Testing the harmonic approximation for a quadratic-plus-cubic potential in three dimensions

A particle in three dimensions has H = −∇² + V with V = 2r³ + r²/4 (ħ²/2m = 1). E₀ is its lowest energy. Let C be the estimate of E₀ from the harmonic approximation at the minimum of V. Prove or refute the claim E₀ ≥ C.

Bounds are rounded outwards (lower ones down, upper ones up). Gaps and percentages come from the rounded numbers as printed.

The ground state has no node, so work among radial states. Here ∇²ψ = ψ″ + 2ψ′/r, with weight r².

V is least at r = 0, where V ≈ (1/4)r², a 3-dimensional oscillator. So C = 3(1/2) = 3/2 = 1.5.

For real W(r), integrating ‖ψ′ + Wψ‖² by parts gives H = A†A + U, with A = d/dr + W and U = V + div W − W², where div W = W′ + 2W/r (it is enough to treat ψ that vanish near r = 0). As A†A ≥ 0, E₀ ≥ inf U, and a number lies under U if the difference can be written with no negative term. With W = ar, U = 2r³ + (1/4 − a²)r² + 3a, and inf U is largest near a = 1.74. For W = 5r/3,
  div W = 5 and W² = 25r²/9
  U = 2r³ − 91r²/36 + 5
  U − 35/8 = 2r³ − 91r²/36 + 5/8 = (r − 5/6)²(2r + 11/14) + (5/252)(r − 2)² ≥ 0
so E₀ ≥ 35/8 = 4.375. That exceeds C, so the claim is true here.

Upper bound. The mean energy of any trial state is at least E₀. The state ψ = e^(−a²r²/2) has ⟨rⁿ⁺²⟩/⟨rⁿ⟩ = (n + 3)/(2a²) and ⟨r⟩ = 2/(√π·a), and kinetic energy 3a²/2. So ⟨H⟩ = 3a²/2 + 8/(√π·a³) + 3/(8a²), which has a minimum near a = 1.37, and a = 7/5 gives E₀ ≤ 147/50 + 1000/(343√π) + 75/392 < 4.777.

So 4.375 ≤ E₀ ≤ 4.777, a gap of 8.5% of the zero-point energy. Numerically (uncertified) E₀ ≈ 4.7568. On the same scale the lower bound misses it by 8.0%, and the upper by 0.42%. C = 1.5 lies below the numerical E₀ by 68% of that scale.